Order of two Bloch levels at Γ in an orthorhombic lattice with space group Pnma

A particle in the infinite continuum has H = −∇² + V, with

V = −1.5 C₁ − 1.5 C₂ − C₃
C₁ = cos x cos z
C₂ = sin 2x sin y
C₃ = sin 2x sin z

The coordinates are the phases bᵢ·r of the cell's reciprocal basis, so ∇² = ∂x² + 1.5∂y² + 2∂z², with energies in units of ħ²b₁²/2m. Reciprocal vectors G = (h, j, l) have integer entries, and |G|² = h² + 1.5j² + 2l².

At Bloch vector k = (0, 0, 0), sector A is even under (x, y, z) → (−x + π, y + π, z + π) and (x, −y + π, z), and odd under (−x, −y, −z). Sector B is even under (x, −y + π, z), and odd under (−x + π, y + π, z + π) and (x + π, y, −z + π). Bound their lowest levels, E_A and E_B, and Δ = E_B − E_A.

Bounds are rounded outwards (lower ones down, upper ones up). Percentages and bounds on Δ come from the printed numbers.

Term by term V ≥ −(1.5×1 + 1.5×1 + 1×1) = −4, and subdividing the cell proves V ≥ v = −3.

Sector A has symmetrized waves of kinetic energy 1, 2.5, 3, …, of which 13 are needed.

function | kinetic energy t | mean square
f₁ = sin x | 1 | 1/2
f₂ = cos x sin y | 2.5 | 1/4
f₃ = cos x sin z | 3 | 1/4
f₄ = sin y cos z | 3.5 | 1/4
f₅ = sin x sin y sin z | 4.5 | 1/8
f₆ = sin 2x cos z | 6 | 1/4
f₇ = sin x cos 2y | 7 | 1/4
f₈ = cos 2x sin y cos z | 7.5 | 1/8
f₉ = sin 3x | 9 | 1/2
f₁₀ = cos 3x sin y | 10.5 | 1/4
f₁₁ = cos 3x sin z | 11 | 1/4
f₁₂ = sin 3x sin y sin z | 12.5 | 1/8
f₁₃ = sin 3x cos 2y | 15 | 1/4

C₁f₁ = (1/2) f₆
C₂f₁ = (1/2) f₂ − (1/2) f₁₀
C₃f₁ = (1/2) f₃ − (1/2) f₁₁
Vf₁ = −0.75 f₂ − 0.5 f₃ − 0.75 f₆ + 0.75 f₁₀ + 0.5 f₁₁
C₁f₂ = (1/2) f₄ + (1/2) f₈
C₂f₂ = (1/4) f₁ − (1/4) f₇ + (1/4) f₉ − (1/4) f₁₃
C₃f₂ = (1/2) f₅ + (1/2) f₁₂
Vf₂ = −0.375 f₁ − 0.75 f₄ − 0.5 f₅ + 0.375 f₇ − 0.75 f₈ − 0.375 f₉ − 0.5 f₁₂ + 0.375 f₁₃

So f₁ has energy θ = 1, and squared couplings (after normalization) w₂ = 0.75²/2 = 0.28125, w₃ = 0.5²/2 = 0.125, w₆ = 0.75²/2 = 0.28125, w₁₀ = 0.75²/2 = 0.28125 and w₁₁ = 0.5²/2 = 0.125. Orthogonal to f₁ and f₂, H ≥ t + v ≥ 3 − 3 = 0. So E = −0.16 is a lower bound if the Schur complement of H − E on f₁ and f₂ is nonnegative. Each other function lowers that by at most the product of its couplings over t + v − E, which leaves 1/2 × [[a, b], [b, c]], with
a = 1.16 − 0.125/0.16 − 0.28125/3.16 − 0.28125/7.66 − 0.125/8.16 ≥ 0.237
c = 1.33 − 0.28125/0.66 − 0.0625/1.66 − 0.0703125/4.16 − 0.140625/4.66 − 0.140625/6.16 − 0.0625/9.66 − 0.0703125/12.16 ≥ 0.784
b = −0.375
As a > 0 and ac ≥ b², E_A ≥ −0.16. From above, f₁ + u f₂ has energy (1 − 0.75 u + 1.25 u²)/(1 + 0.5 u²), and u = 0.45 gives E_A ≤ 0.84.

Sector B starts at t = 1, 2, 2.5, …, of which ten are needed.

function | t | mean square
g₁ = cos x | 1 | 1/2
g₂ = cos z | 2 | 1/2
g₃ = sin x sin y | 2.5 | 1/4
g₄ = sin x sin z | 3 | 1/4
g₅ = cos 2x cos z | 6 | 1/4
g₆ = sin 2x sin y cos z | 7.5 | 1/8
g₇ = cos x cos 2z | 9 | 1/4
g₈ = sin 3x sin y | 10.5 | 1/4
g₉ = sin 3x sin z | 11 | 1/4
g₁₀ = sin 2x sin 2z | 12 | 1/4

C₁g₁ = (1/2) g₂ + (1/2) g₅
C₂g₁ = (1/2) g₃ + (1/2) g₈
C₃g₁ = (1/2) g₄ + (1/2) g₉
Vg₁ = −0.75 g₂ − 0.75 g₃ − 0.5 g₄ − 0.75 g₅ − 0.75 g₈ − 0.5 g₉
C₁g₂ = (1/2) g₁ + (1/2) g₇
C₂g₂ = g₆
C₃g₂ = (1/2) g₁₀
Vg₂ = −0.75 g₁ − 1.5 g₆ − 0.75 g₇ − 0.5 g₁₀

Here θ = 1, and w₂ = 0.75² = 0.5625, w₃ = 0.75²/2 = 0.28125, w₄ = 0.5²/2 = 0.125, w₅ = 0.75²/2 = 0.28125, w₈ = 0.75²/2 = 0.28125 and w₉ = 0.5²/2 = 0.125. Keeping g₁ and g₂, with E = −0.74 below 2.5 − 3:
a = 1.74 − 0.28125/0.24 − 0.125/0.74 − 0.28125/3.74 − 0.28125/8.24 − 0.125/8.74 ≥ 0.275
c = 2.74 − 0.5625/5.24 − 0.28125/6.74 − 0.125/9.74 ≥ 2.578
b = −0.75
As a > 0 and ac ≥ b², E_B ≥ −0.74. From above, g₁ + u g₂ has energy (1 − 1.5 u + 2 u²)/(1 + u²), and u = 0.54 gives E_B ≤ 0.60.

So far −1.58 ≤ Δ ≤ 0.76, which leaves the order open. Now let P project on a sector's n functions of least kinetic energy, listed above or not. Ritz's upper bound ignores the rest. Schur's lower bound keeps the couplings to them, but lowers V to −3 among them. Aronszajn's lowers W = V + 3 ≥ 0 to WP(PWP)⁻¹PW, and also bounds the second level, which Temple's inequality needs.

sector | n | Ritz (upper) | Schur | Aronszajn | Temple | (upper − best lower)/splitting | time
A | 1 | 1.00 | −0.71 | −0.60 | no bound | 538% | 4 ms
A | 3 | 0.79 | 0.14 | 0.32 | no bound | 158% | 7 ms
A | 7 | 0.688 | 0.595 | 0.603 | 0.256 | 29% | 4 ms
A | 17 | 0.6324 | 0.6243 | 0.6247 | 0.5766 | 2.6% | 6 ms
A | 38 | 0.62632 | 0.62598 | 0.62599 | 0.62132 | 0.11% | 9 ms
A | 84 | 0.62602804 | 0.62602731 | 0.62602732 | 0.62600789 | 0.00024% | 21 ms
B | 1 | 1.00 | −1.32 | −1.10 | no bound | 706% | 6 ms
B | 3 | 0.49 | −0.20 | −0.15 | no bound | 215% | 5 ms
B | 7 | 0.41 | 0.29 | 0.30 | 0.00 | 37% | 5 ms
B | 16 | 0.3360 | 0.3264 | 0.3269 | 0.2835 | 3.1% | 5 ms
B | 36 | 0.32896 | 0.32866 | 0.32866 | 0.32520 | 0.10% | 7 ms
B | 80 | 0.3286935 | 0.3286923 | 0.3286924 | 0.3286697 | 0.00037% | 22 ms

Hence −0.29733564 ≤ Δ ≤ −0.29733382, and B is lower. Among all the levels at this k (uncertified), E_A is band 3 and E_B is band 2.

First-order perturbation theory gives Δ = 0, missing the splitting. Second order gives 1 − 0.28125/1.5 − 0.125/2 − 0.28125/5 − 0.28125/9.5 − 0.125/10 ≈ 0.6516 for A, which is provably too high, by about 8.6% of |Δ|. For B it gives 1 − 0.5625/1 − 0.28125/1.5 − 0.125/2 − 0.28125/5 − 0.28125/9.5 − 0.125/10 ≈ 0.0891, which is provably too low, by about 81% of |Δ|.

Against E_B ≈ 0.3287, at n = 7 the Ritz value, 0.4062, is 0.0775 too high and the Schur bound, 0.2936, is 0.0351 too low. The omitted part of the state has mean kinetic energy 9.1 and mean potential −0.6 (uncertified), where the bound assumes −3. Giving every omitted function the least of their kinetic energies, 7.5, makes the Schur bound 0.2458, which multiplies its error by 2.4. Using the floor −4 instead makes the Schur bound 0.2674, which multiplies its error by 1.7.